Testing ten moments of four fermion modes

The c are fermion operators, and n = c†c. Does any state have these means?
  (a) ⟨n₁⟩ = 0.6, ⟨n₂⟩ = 1, ⟨n₄⟩ = 0.8, ⟨n₁n₄⟩ = 0.2, ⟨n₂n₄⟩ = 0, ⟨n₃n₄⟩ = 0.1, ⟨c†₁c₄⟩ = 0.5, ⟨n₁c†₂c₄⟩ = −0.1, ⟨n₁c†₃c₄⟩ = −0.1, ⟨n₄c†₁c₃⟩ = −0.4
  (b) ⟨n₁⟩ = 0.2, ⟨n₂⟩ = 0.9, ⟨n₄⟩ = 0.7, ⟨n₁n₄⟩ = 0.15, ⟨n₂n₄⟩ = 0, ⟨n₃n₄⟩ = 0.65, ⟨c†₁c₄⟩ = −0.2, ⟨n₁c†₂c₄⟩ = 0.25, ⟨n₁c†₃c₄⟩ = 0.1, ⟨n₄c†₁c₃⟩ = −0.05
  (c) ⟨n₁⟩ = 0.6, ⟨n₂⟩ = 0.2, ⟨n₄⟩ = 0.9, ⟨n₁n₄⟩ = 0, ⟨n₂n₄⟩ = 0.05, ⟨n₃n₄⟩ = 0.15, ⟨c†₁c₄⟩ = 0.1, ⟨n₁c†₂c₄⟩ = 0.3, ⟨n₁c†₃c₄⟩ = −0.3, ⟨n₄c†₁c₃⟩ = 0
  (d) ⟨n₁⟩ = 0.35, ⟨n₂⟩ = 0.4, ⟨n₄⟩ = 0.55, ⟨n₁n₄⟩ = 0.35, ⟨n₂n₄⟩ = 0.3, ⟨n₃n₄⟩ = 0.1, ⟨c†₁c₄⟩ = 0, ⟨n₁c†₂c₄⟩ = 0.05, ⟨n₁c†₃c₄⟩ = −0.35, ⟨n₄c†₁c₃⟩ = −0.2

(a) For A = x₁·n₁ + x₂·c†₁c₄ + x₃·c†₃c₄ + x₄·c†₄c₂ with real x, every state has ⟨A†A⟩ = xᵀMx ≥ 0 (the G condition). Here Mᵢⱼ is the real part of ⟨Oᵢ†Oⱼ⟩, for the operators O in A. The given means are real, so the adjoint of each operator has the same mean:
  M₁₁ = ⟨n₁⟩; M₁₂ = ⟨c†₁c₄⟩; M₁₃ = ⟨n₁c†₃c₄⟩; M₁₄ = ⟨n₁c†₂c₄⟩
  M₂₂ = ⟨n₄⟩ − ⟨n₁n₄⟩; M₂₃ = −⟨n₄c†₁c₃⟩; M₂₄ = 0
  M₃₃ = ⟨n₄⟩ − ⟨n₃n₄⟩; M₃₄ = 0
  M₄₄ = ⟨n₂⟩ − ⟨n₂n₄⟩
With the given numbers, M = [[0.6, 0.5, −0.1, −0.1], [0.5, 0.6, 0.4, 0], [−0.1, 0.4, 0.7, 0], [−0.1, 0, 0, 1]]. No principal 2 × 2 minor is negative. Completing squares,
  10xᵀMx = (1/10)(−x₁ + 10x₄)² + (1/6)(5x₁ + 6x₂ + 4x₃)² + (13/3)(−x₁ + x₃)² − (13/5)x₁².

The squared forms are independent, so a negative coefficient makes xᵀMx negative for some x, and no state has these means. For example, A = n₁ − c†₁c₄ + c†₃c₄ demands ⟨n₁⟩ + 2⟨n₄⟩ − 2⟨c†₁c₄⟩ − ⟨n₁n₄⟩ − ⟨n₃n₄⟩ + 2⟨n₁c†₃c₄⟩ + 2⟨n₄c†₁c₃⟩ ≥ 0, but 0.6 + 2·0.8 − 2·0.5 − 0.2 − 0.1 + 2·(−0.1) + 2·(−0.4) = −0.1.

(b) With the given numbers, M = [[0.2, −0.2, 0.1, 0.25], [−0.2, 0.55, 0.05, 0], [0.1, 0.05, 0.05, 0], [0.25, 0, 0, 0.9]]. Completing squares,
  20xᵀMx = (1/18)(5x₁ + 18x₄)² + (2x₁ + x₂ + x₃)² + (2/5)(−3x₁ + 5x₂)² − (449/90)x₁².

No state has these means: A = n₁ + c†₁c₄ − 2c†₃c₄ demands ⟨n₁⟩ + 5⟨n₄⟩ + 2⟨c†₁c₄⟩ − ⟨n₁n₄⟩ − 4⟨n₃n₄⟩ − 4⟨n₁c†₃c₄⟩ + 4⟨n₄c†₁c₃⟩ ≥ 0, but 0.2 + 5·0.7 + 2·(−0.2) − 0.15 − 4·0.65 − 4·0.1 + 4·(−0.05) = −0.05.

(c) With the given numbers, M = [[0.6, 0.1, −0.3, 0.3], [0.1, 0.9, 0, 0], [−0.3, 0, 0.75, 0], [0.3, 0, 0, 0.15]]. Completing squares,
  20xᵀMx = 3(2x₁ + x₄)² + (3/5)(−2x₁ + 5x₃)² + (2/9)(x₁ + 9x₂)² − (118/45)x₁².

No state has these means: A = 2n₁ + c†₃c₄ − 3c†₄c₂ demands 4⟨n₁⟩ + 9⟨n₂⟩ + ⟨n₄⟩ − 9⟨n₂n₄⟩ − ⟨n₃n₄⟩ − 12⟨n₁c†₂c₄⟩ + 4⟨n₁c†₃c₄⟩ ≥ 0, but 4·0.6 + 9·0.2 + 0.9 − 9·0.05 − 0.15 − 12·0.3 + 4·(−0.3) = −0.3.

(d) With the given numbers, M = [[0.35, 0, −0.35, 0.05], [0, 0.2, 0.2, 0], [−0.35, 0.2, 0.45, 0], [0.05, 0, 0, 0.1]]. Completing squares,
  20xᵀMx = 4(x₂ + x₃)² + (1/2)(x₁ + 2x₄)² + (1/5)(−7x₁ + 5x₃)² − (33/10)x₁².

No state has these means: A = n₁ − c†₁c₄ + c†₃c₄ demands ⟨n₁⟩ + 2⟨n₄⟩ − 2⟨c†₁c₄⟩ − ⟨n₁n₄⟩ − ⟨n₃n₄⟩ + 2⟨n₁c†₃c₄⟩ + 2⟨n₄c†₁c₃⟩ ≥ 0, but 0.35 + 2·0.55 − 0.35 − 0.1 + 2·(−0.35) + 2·(−0.2) = −0.1.